Exact dimer ground states of a spin-½ chain with two dimers per cell

Each cell n ∈ ℤ has spins aₙ, bₙ, cₙ and dₙ of length ½ (ħ = 1), in that order. With Tₙ = aₙ + bₙ and Uₙ = cₙ + dₙ,

H = D + λV, D = Σₙ [0.5 Tₙ² + 0.5 Uₙ²], V = Σₙ [dₙ·Tₙ₊₁ − bₙ·Uₙ + bₙ₊₁·Uₙ].

Singlets on these dimers have energy 0. Bracket the range −λ₋ ≤ λ ≤ λ₊ in which no state is lower.

Bounds are rounded outwards (lower ones down, upper ones up), but values after ≈ are rounded to the nearest. Percentages come from the printed bounds.

If C is a spin, or a sum of spins, outside a dimer of total spin T, and has length at most ℓ, then −r T²/2 ≤ C·T ≤ ℓ T²/2, with r = 1 for ℓ = ½ and ℓ + 1 otherwise, the triplet being the worst case. H ≥ 0 as long as each dimer's term in D pays for its terms in λV.

For λ > 0, the terms of V, grouped by dimer, obey dₙ₋₁·Tₙ ≥ −Tₙ²/2 and bₙ₊₁·Uₙ − bₙ·Uₙ ≥ −(1 + 1/2) Uₙ²/2, so λ₊ ≥ 2/3. H is also the sum of the translates of

0.5 T₂² + 0.5 U₁² + λ[d₁·T₂ − b₁·U₁ + b₂·U₁],

which on b₁…b₂ first turns negative at |λ| = 0.8338 for total spin ½ and 0.8219 for 3/2 (and no sooner for any other), so λ₊ ≥ 0.821.

Any state with ⟨λV⟩ < 0 wins once |λ| > ⟨D⟩/|⟨V⟩|. Trial states that gained little or nothing are left out. As a product state that repeats every two cells, couple a₂ + b₂ (spin 1) with d₁ to total spin ½, pointing down, so that, for example, ⟨d₁·a₂⟩ = −1/2, ⟨aᶻ₂⟩ = −1/3 and ⟨dᶻ₁⟩ = 1/6; likewise a₃ + b₃ with d₂, pointing up; point c₁ up and c₂ down. Per cell this has ⟨D⟩ = 11/6 and ⟨V⟩ = −17/9, so λ₊ ≤ 33/34 ≈ 0.9706. The best state of a finite run, with singlets elsewhere, gives λ₊ ≤ 0.9008 on a₁…b₂ (total spin 1), 0.8729 on c₁…b₃ (1), 0.8573 on a₁…b₃ (1) and 0.8531 on c₁…b₄ (1). Matrix-product states of bond dimension χ give λ₊ ≤ 0.8927/1.0484 ≤ 0.8515 (χ = 16). Sharing each term among its copies in a cluster, equally or optimally, gives these lower bounds on λ₊:

best cluster tried of each length | equal shares | optimized | short of 0.8515 by | time
b₁…b₂ | 0.821 | 0.821 | 3.6% | 0.02 s
b₁…c₂ | 0.821 | 0.821 | 3.6% | 0.02 s
b₁…d₂ | 0.630 | 0.826 | 3.0% | 0.03 s
a₁…d₂ | 0.483 | 0.826 | 3.0% | 0.06 s
b₁…b₃ | 0.821 | 0.834 | 2.1% | 0.08 s
c₁…d₃ | 0.709 | 0.836 | 1.8% | 0.2 s
b₁…d₃ | 0.703 | 0.840 | 1.4% | 0.4 s
b₁…a₄ | 0.703 | 0.840 | 1.4% | 3 s

So 0.84 ≤ λ₊ ≤ 0.8515. The lower bound comes from the row b₁…d₃, and the upper from the state with χ = 16, by separate certificates that are not printed.

For λ < 0, the terms of −V, grouped by dimer, obey −dₙ₋₁·Tₙ ≥ −(1/2) Tₙ²/2 and bₙ·Uₙ − bₙ₊₁·Uₙ ≥ −(1 + 1/2) Uₙ²/2, so λ₋ ≥ 2/3. H is also the sum of the translates of

0.45 T₂² + 0.05 T₃² + 0.05 U₁² + 0.45 U₂² + λ[0.8 d₁·T₂ + 0.2 d₂·T₃ − b₂·U₂ + 0.5 b₂·U₁ + 0.5 b₃·U₂],

which on c₁…b₃ first turns negative at |λ| = 0.9754 for total spin 0, 0.9771 for 1, 1.0064 for 2 and 1.1201 for 3 (and no sooner for any other), so λ₋ ≥ 0.975.

As a product state that repeats every two cells, couple d₁ + b₂ (spin 1) with c₂ to total spin ½, pointing down, so that, for example, ⟨d₁·c₂⟩ = −1/2, ⟨dᶻ₁⟩ = −1/3 and ⟨cᶻ₂⟩ = 1/6; likewise d₂ + b₃ with c₃, pointing up; point a₁ up and a₂ down. Per cell this has ⟨D⟩ = 31/18 and ⟨V⟩ = 4/3, so λ₋ ≤ 31/24 ≈ 1.2917. Finite runs give λ₋ ≤ 1.2021 on a₁…b₂ (total spin 1), 1.1293 on c₁…b₃ (1), 1.0843 on a₁…b₃ (0) and 1.0603 on c₁…b₄ (0). Matrix-product states give λ₋ ≤ 1.4379/1.3654 ≤ 1.0531 (χ = 4), 1.3135/1.2737 ≤ 1.0313 (χ = 8), 1.2168/1.1867 ≤ 1.0254 (χ = 16) and 1.2121/1.1836 ≤ 1.0241 (χ = 32). The shares printed above for c₁…b₃ are rounded, so its optimized bound below is higher. Clusters give these lower bounds on λ₋:

best cluster tried of each length | equal shares | optimized | short of 1.0241 by | time
b₁…b₂ | 0.827 | 0.827 | 19% | 0.02 s
c₁…d₂ | 0.890 | 0.967 | 5.6% | 0.03 s
b₁…d₂ | 0.711 | 0.974 | 4.9% | 0.03 s
c₁…b₃ | 0.691 | 0.978 | 4.5% | 0.05 s
b₁…b₃ | 0.827 | 0.988 | 3.5% | 0.1 s
c₁…d₃ | 0.880 | 1.001 | 2.3% | 0.2 s
b₁…d₃ | 0.763 | 1.002 | 2.2% | 0.7 s
c₁…b₄ | 0.818 | 1.007 | 1.7% | 4 s

So 1.007 ≤ λ₋ ≤ 1.0241. The lower bound comes from the row c₁…b₄, and the upper from the state with χ = 32, by separate certificates that are not printed.